Do 6gσ and 6hσ cross in LiH³⁺?

An electron in ℝ³ has H = −½Δ − 3/r_A − 1/r_B in atomic units, with A and B fixed R apart. In ξ = (r_A+r_B)/R and η = (r_B−r_A)/R, the level 6gσ has axial angular momentum m = 0, one node in ξ and 4 nodes in η, and 6hσ has m = 0, no node in ξ and 5 nodes in η (the names are those of the united atom). Are their energies E(R) ever equal?

Bounds are rounded outwards (lower ones down, upper ones up). The column "apart by at least" and the percentage come from the printed bounds.

6gσ starts from charge 4's 6g as −2/9 − 0.0006413R². 2sσ, 3pσ, 4dσ, 5fσ and 6gσ never cross, so at large R they end at −9/8 (n = 2 on A), −1/2 (n = 3 on A), −9/32 (n = 4 on A), −9/50 (n = 5 on A) and −1/8 (n = 2 on B) (in a tie B's state is lower, as it feels the larger neighbour), 6gσ with parabolic numbers n₁ = 1, n₂ = 0. There it is about −1/8 − 3/R + 9/R².
6hσ starts from charge 4's 6h as −2/9 − 0.0003453R². The levels 1sσ, 2pσ, … differ only in η nodes and never cross. At large R the first 5 go to A's n = 1 to 4 and B's n = 1, so 6hσ ends at −9/50 on A, with n = 5 and parabolic numbers n₁ = 0, n₂ = 4. There it is about −9/50 − 1/R − 10/R².
These series put 6gσ lower at small R and 6hσ lower at large R.

With E = −2p²/R², 2r_Ar_B(H−E) is the sum of X = −∂(ξ²−1)∂ + p²(ξ²−1) − 4Rξ on ξ > 1 and Y = −∂(1−η²)∂ + p²(1−η²) − 2Rη on |η| < 1. 6gσ pairs X's second eigenvalue α with Y's fifth β, and 6hσ the lowest with the sixth. As α + β grows with p and vanishes at the level, a level is above a trial energy exactly when its α + β > 0 there. On Laguerre and Legendre series, X and Y are diagonal plus a sum of squares. Dropping the squares beyond a cut gives exact floors under α and β, and zeroing the coefficients beyond it gives ceilings.
At R = 8 and p = 2.9, 6gσ has α ≤ −27 and β ≤ 26, so α + β ≤ −1; 6hσ has α ≥ −34.7 and β ≥ 35.2, so α + β ≥ 0.5. So 6gσ < −2(2.9/8)² < 6hσ.
At R = 12 and p = 4.6, 6gσ has α ≥ −32.1 and β ≥ 33.9, so α + β ≥ 1.8; 6hσ has α ≤ −44 and β ≤ 43, so α + β ≤ −1. So 6hσ < −2(4.6/12)² < 6gσ.
Hence they cross between 8 and 12. At 12, cuts at N Laguerre and L Legendre terms give:
N | L | 6hσ | 6gσ | apart by at least | time
3 | 7 | [−0.469, −0.273] | [−0.301, −0.266] | overlap | 6 ms
3 | 9 | [−0.336, −0.310] | [−0.288, −0.276] | 0.022 | 7 ms
4 | 11 | [−0.3158, −0.3149] | [−0.2789, −0.2786] | 0.036 | 7 ms

Bisecting [8, 12], with cuts that enclose each level to 1/30 of their difference before rounding:
R | 6gσ | 6hσ | lower | N, L (each the larger of the two levels')
10 | [−0.2841, −0.2839] | [−0.2869, −0.2868] | 6hσ | 5, 12
9 | [−0.285, −0.284] | [−0.271, −0.270] | 6gσ | 4, 11
9.5 | [−0.2845, −0.2843] | [−0.2785, −0.2783] | 6gσ | 5, 11
9.8 | [−0.28422, −0.28420] | [−0.28345, −0.28342] | 6gσ | 5, 12
9.9 | [−0.2842, −0.2841] | [−0.2852, −0.2851] | 6hσ | 5, 12
9.85 | [−0.28417, −0.28415] | [−0.28428, −0.28427] | 6hσ | 5, 13
9.82 | [−0.28420, −0.28418] | [−0.28378, −0.28376] | 6gσ | 5, 12
A crossing lies in [9.82, 9.85], a range of 0.31%. The product RE falls as R grows, by the virial theorem, so the energy there is between 9.85×(−0.28416)/9.82 ≥ −0.2851 and 9.82×(−0.28418)/9.85 ≤ −0.2833, using long cuts for 6gσ's floor at 9.85 and its ceiling at 9.82.

There, uncertified, 6gσ has kinetic energy 0.275, ⟨ξ⟩ = 1.52 and ⟨η⟩ = −0.20 in its eigenfunctions of X and Y, and 6hσ has 0.451, 1.34 and −0.15, so the slopes differ by 0.176/9.82 ≈ 0.018. Both have m = 0, yet the non-crossing rule fails, because α is a further conserved quantity: about −29.2 for 6gσ and −38.5 for 6hσ.

Since RE falls, on a stretch [x, y] the difference 6gσ − 6hσ is at least (y × 6gσ's floor at y − x × 6hσ's ceiling at x)/y:
on [20.5, 25], (20.5×0.3 − 25×0.229)/25 ≥ 0.0170;
on [16.9, 20.5], (16.9×0.324 − 20.5×0.242)/20.5 ≥ 0.0251;
on [14.7, 16.9], (14.7×0.328 − 16.9×0.257)/16.9 ≥ 0.0283;
on [12.6, 14.7], (12.6×0.32 − 14.7×0.267)/14.7 ≥ 0.00728;
on [12, 12.6], (12×0.314 − 12.6×0.277)/12.6 ≥ 0.0220.
That excludes a crossing from 12 to 25.